Klein–Gordon levels of a kaon bound to a uniformly charged Cf nucleus, from both sides

In the continuum in three dimensions (ħ = c = 1, unit mass), (E − V)²ψ = (1 − ∇²)ψ with V = −0.715(3 − r²/361)/38 for r < 19 and −0.715/r beyond. This models a fixed nucleus with Z = 98, with rounded parameters and no other forces, and mc² is taken as 493.7 MeV. Bound the lowest positive E for ℓ = 0, ℓ = 1 and ℓ = 2. Errors are relative to the binding energy 1 − E.

Bounds are rounded outwards (lower ones down, upper ones up). Errors come from the printed numbers.

In each sector, and for any φ(r), completing a square gives 1 − ∇² ≥ M = 1 + φ′ + (2ℓ + 2)φ/r − φ². A solution needs (E − V)² ≥ M somewhere, and V ≤ 0, so E ≥ inf L with L = V + √M. From above, a trial energy E < 1 is at or above the level once ⟨(E − V)²⟩ ≥ 1 + ⟨p²⟩ in some state, so any reduced radial function u gives E ≤ ⟨V⟩ + √(1 + ⟨p²⟩ − ⟨V²⟩ + ⟨V⟩²). From a simple start, and with coefficients from convex optimization, each step adds the term that does best and can be rounded and proved in interval arithmetic, with near ties going to the shorter formula. A few of the others, picked by rank, are compared with it, using unrounded and uncertified optima. The tables give L at a few radii, the lower bound's error, and the time to round and prove it. Errors are measured from the middle of a validated node count's interval.

Take ℓ = 0. A point nucleus gives no bound, since 0.715 > 0.5.
1. With φ = 0.1, M = 0.2/r + 0.99 and L ≥ 0.9537, tightest at r ≈ 9.9.
2. Adding r/(2500 + r²) removes 89% of the error. That gain would be 88% as large with r e^(−0.02r) and 36% with r/(5 + r). The constant drops out. With φ = 25.2r/(2500 + r²), M = 1 + 75.6/(2500 + r²) − 685.44r²/(2500 + r²)² and L ≥ 0.95818, tightest at r ≈ 9.9 and 44.
A node count gives 0.95870588 < E < 0.95870589.
step | L(2) | L(6.3) | L(11) | L(16) | L(20) | error | time
1 | 0.9878 | 0.9564 | 0.9539 | 0.9581 | 0.9643 | 12% | 30 ms
2 | 0.95853 | 0.95832 | 0.95821 | 0.95906 | 0.96098 | 1.3% | 50 ms
u = r e^(−0.12r) has ⟨p²⟩ = 9/625 = 0.0144, ⟨V⟩ ≈ −0.04681 and ⟨V²⟩ ≈ 0.00227, so the root is about 1.00714 and E ≤ 0.9604 (4.1%). u = r e^(−0.331√(r² + 900)) has ⟨p²⟩ ≈ 0.01471318, ⟨V⟩ ≈ −0.04859728 and ⟨V²⟩ ≈ 0.00240175, so the root is about 1.00730985 and E ≤ 0.9587126 (0.016%). The Schrödinger level, near 0.9587520 with its rest mass, is too high by about 0.11%.

Take ℓ = 1. As V ≥ −0.715/r, N = ½ + √(2.25 − 0.511225) ≈ 1.81863 gives E ≥ N/√(N² + 0.511225) ≥ 0.9306 (120%).
1. With φ = 0.14, M = 0.56/r + 0.9804 and L ≥ 0.9639, tightest at r ≈ 14.
2. Adding r e^(−0.2r) removes 81% of the error. That gain would be 89% as large with r/(2500 + r²). With φ = 0.2 − 0.073r e^(−0.2r), M = 0.8/r + 0.96 − 0.365e^(−0.2r) + 0.0438r e^(−0.2r) − 0.005329r²e^(−0.4r) and L ≥ 0.96754, tightest at r ≈ 16.
3. Adding r e^(−0.1r) removes 41% of the error. That gain would be 94% as large with r/(2500 + r²). With φ = 0.237 − 0.066r e^(−0.2r) − 0.0122r e^(−0.1r), M = 0.948/r + 0.943831 − 0.061e^(−0.1r) + 0.0070028r e^(−0.1r) − 0.33e^(−0.2r) + 0.044484r e^(−0.2r) − 0.00014884r²e^(−0.2r) − 0.0016104r²e^(−0.3r) − 0.004356r²e^(−0.4r) and L ≥ 0.9679, tightest at r ≈ 16 and 46.
A node count gives 0.96841166 < E < 0.96841167.
step | L(5) | L(10) | L(15) | L(21) | L(30) | error | time
1 | 0.9900 | 0.9668 | 0.9641 | 0.9695 | 0.9757 | 14% | 20 ms
2 | 0.96870 | 0.96863 | 0.96765 | 0.96889 | 0.97065 | 2.8% | 50 ms
3 | 0.97102 | 0.96832 | 0.96796 | 0.96887 | 0.96854 | 1.6% | 0.1 s
u = r² e^(−0.15r) has ⟨p²⟩ = 9/400 = 0.0225, ⟨V⟩ ≈ −0.04163 and ⟨V²⟩ ≈ 0.00183, so the root is about 1.01114 and E ≤ 0.9696 (3.8%). u = r² e^(−0.285√(r² + 625)) has ⟨p²⟩ ≈ 0.022778628, ⟨V⟩ ≈ −0.042872454 and ⟨V²⟩ ≈ 0.001901215, so the root is about 1.011293953 and E ≤ 0.9684215 (0.031%).

Take ℓ = 2. As V ≥ −0.715/r, N = ½ + √(6.25 − 0.511225) ≈ 2.89557 gives E ≥ N/√(N² + 0.511225) ≥ 0.9708 (29%).
1. With φ = 0.18, M = 1.08/r + 0.9676 and L ≥ 0.974, tightest at r ≈ 17.
2. Adding r e^(−0.2r) removes 88% of the error. That gain would be 61% as large with r/(2500 + r²). With φ = 0.2025 − 0.0767r e^(−0.2r), M = 1.215/r + 0.95899375 − 0.5369e^(−0.2r) + 0.0464035r e^(−0.2r) − 0.00588289r²e^(−0.4r) and L ≥ 0.9769, tightest at r ≈ 6.6, 18 and 34.
A node count gives 0.9772881 < E < 0.9772882.
step | L(8) | L(14) | L(20) | L(27) | L(40) | error | time
1 | 0.9969 | 0.9759 | 0.9750 | 0.9773 | 0.9794 | 14% | 20 ms
2 | 0.97746 | 0.97767 | 0.97723 | 0.97708 | 0.97702 | 1.7% | 80 ms
u = r³ e^(−0.16r) has ⟨p²⟩ = 16/625 = 0.0256, ⟨V⟩ ≈ −0.034864 and ⟨V²⟩ ≈ 0.001316, so the root is about 1.012669 and E ≤ 0.97781 (2.3%). u = r³ e^(−0.237√(r² + 400)) has ⟨p²⟩ ≈ 0.0274049, ⟨V⟩ ≈ −0.0362737 and ⟨V²⟩ ≈ 0.0013916, so the root is about 1.0135724 and E ≤ 0.977299 (0.048%).

Without the node counts, the best bounds above put the steps from one of these levels to the next between 4.53 and 5.06 MeV, and between 4.18 and 4.65 MeV.